Is there a gap in a qubit chain with the move 011 ↔ 101?

Each site of an infinite chain has the states |0⟩, |1⟩, and H = Σhᵢ, where hᵢ acts on 3 consecutive sites as P₁ + P₂, with orthogonal projectors on
P₁: 2|011⟩ − 3|101⟩
P₂: the span of |001⟩, |100⟩, |111⟩
Bound Δ, the infimum of the positive spectrum over all finite defects and domain walls between zero-energy states.

All bounds are rounded outwards (lower ones down, upper ones up). The percentage width comes from the printed bounds, as does the percentage after “at least”, which is rounded down.

The moves conserve the count N(1). Up to period 3, the repeating pattern on which no term acts is 0.

Upper bounds. H maps a finite defect in such patterns only to other shapes and positions of it, and any positive level among these is at least Δ. A search of hundreds of defects for low levels gave these examples:
- …000 11001001 000… and …000 101001001 000… form a closed class, which stays in place. On it 13H = [[82,−6], [−6,87]]. Here the lowest level is 6.
- …000 11001 000… and …000 101001 000… form a closed class, which stays in place. On it 13H = [[56,−6], [−6,61]]. Here the lowest level is 4.
- …000 1 000… cannot move. On it H = 2.

On 4 sites, h₁+h₂ splits the strings on which it acts into connected classes:
0001 (and 5 more with this spectrum): 1
0011 0101: [[17,−6], [−6,9]]/13, characteristic polynomial 13x² − 26x + 9, eigenvalues (13 − 2√13)/13, (13 + 2√13)/13
0110 1010: [[4,−6], [−6,9]]/13, eigenvalues 0, 1
0111 1011 1101: [[17,−6,0], [−6,13,−6], [0,−6,9]]/13, characteristic polynomial (x − 1)(169x² − 338x + 81), eigenvalues (13 − 2√22)/13, 1, (13 + 2√22)/13
1001 (and 1 more with this spectrum): 2

On 5 sites, h₁+h₂+h₃ has these classes:
00001 (and 4 more with this spectrum): 1
00011 00101 (and 1 more with this spectrum): [[17,−6], [−6,22]]/13, eigenvalues 1, 2
00100 (and 6 more with this spectrum): 2
00110 01010: [[17,−6], [−6,9]]/13, characteristic polynomial 13x² − 26x + 9, eigenvalues (13 − 2√13)/13, (13 + 2√13)/13
00111 01011 01101 10011 10101: [[30,−6,0,0,0], [−6,13,−6,0,0], [0,−6,13,0,−6], [0,0,0,30,−6], [0,0,−6,−6,18]]/13, eigenvalues 0.363, 1.02, 1.62, 2.46, …
01110 10110 11010: [[17,−6,0], [−6,13,−6], [0,−6,9]]/13, characteristic polynomial (x − 1)(169x² − 338x + 81), eigenvalues (13 − 2√22)/13, 1, (13 + 2√22)/13
01111 10111 11011 11101: [[30,−6,0,0], [−6,26,−6,0], [0,−6,13,−6], [0,0,−6,22]]/13, characteristic polynomial (x − 2)(169x³ − 845x² + 1228x − 480), eigenvalues 0.629, 1.68, 2, 2.69
11111: 3

A short certificate, checked exactly, is M = 0.25{h₁,h₂} + 0.35{h₂,h₃} + 0.4{h₃,h₄} + 0.6{h₁,h₃} + 0.4{h₂,h₄} + {h₁,h₄} + ΣᵢΣ_P aᵢ(P) Pᵢ ≥ 0, where h = ΣP:
projector | a₁, a₂, a₃, a₄ | 1 − Σa
P₁ | −0.2, 0.3, 0.25, −0.09 | 0.74
P₂ | 0.01, 0.23, 0.01, 0.01 | 0.74
The anticommutators have total weight 1 at each distance up to 3, as in H², and farther terms commute and have products ≥ 0. So the translates of M add up to at most H² − 0.74H, and Δ ≥ 0.74.

Lower bounds. Let εₘ be the least nonzero level of m consecutive terms with open ends. Terms more than 2 apart commute, so their products are ≥ 0, and ‖h‖ ≤ 1. Squaring the block and adding its translates, as Knabe did, then gives Δ ≥ (mεₘ − 2²)/(m − 2). Gosset and Mozgunov's weights j(m + 1 − j) on the terms give (275/252)(ε₉ − 123/275) at m = 9. More flexibly, a semidefinite program makes Σᵢⱼhᵢhⱼ/(m − |i − j|) − γΣhᵢ/m + Y⊗1 − 1⊗Y ≥ 0 on the block, where Y acts on the excited states of m − 1 terms, within each class of strings that they connect. Over all translates Y cancels and only distant products are missing, so H² ≥ γH and Δ ≥ γ.
m | largest matrix | εₘ ≥ | in the class of | Knabe | Gosset–Mozgunov | unknowns in Y | γ | seconds
3 | 5 | 0.2783 | 01110 | none | none | 18 | 0.314 | 0.06
4 | 9 | 0.3628 | 001110 | none | none | 53 | 1.04 | 0.1
5 | 14 | 0.5549 | 0011110 | none | none | 144 | 1.31 | 0.2
6 | 28 | 0.8063 | 00011110 | 0.209 | 0.0141 | 424 | 1.77 | 0.4
7 | 48 | 0.8576 | 000111110 | 0.400 | 0.260 | 1286 | 1.99999 | 1
8 | 90 | 0.9999 | 0000000001 | 0.666 | 0.535 | – | not run | 0.2
9 | 165 | 0.9999 | 00000000001 | 0.714 | 0.603 | – | not run | 0.3

What mattered at m = 7. Each version of that inequality is limited by a worst block state (uncertified), whose products at distance 0, 1, … add up to about the best γ, in units of its energy. With Y = 0 it has ≈0, ≈0, ≈0, 14, 50, 36, <1% of its energy on successive terms (averaged over degenerate states), whereas Y forces equal shares.
version | % of its energy in the leading parts of h | products by distance | γ
Y = 0 | P₂: 100, the rest: <1 | 1.000, 0.045, −0.049, ≈0, ≈0, ≈0, ≈0 | 0.995
no products beyond distance 2 | P₁: 76, P₂: 24 | 1.000, −0.443, 0.098 | 0.655
full | P₂: 100 | 1.000, ≈0, 0.424, 0.399, 0.177, ≈0, ≈0 | 1.99999

So 1.99999 ≤ Δ ≤ 2, a width of under 0.001% of the upper bound. The level ε₉ ≤ 1.0001, with 12.5, 25.0, 12.5, ≈0, ≈0, 3.8, 12.5, 21.2, 12.5% of its energy on successive terms (averaged over its degenerate states), lies at least 49% below Δ: the ends put it inside the bulk gap.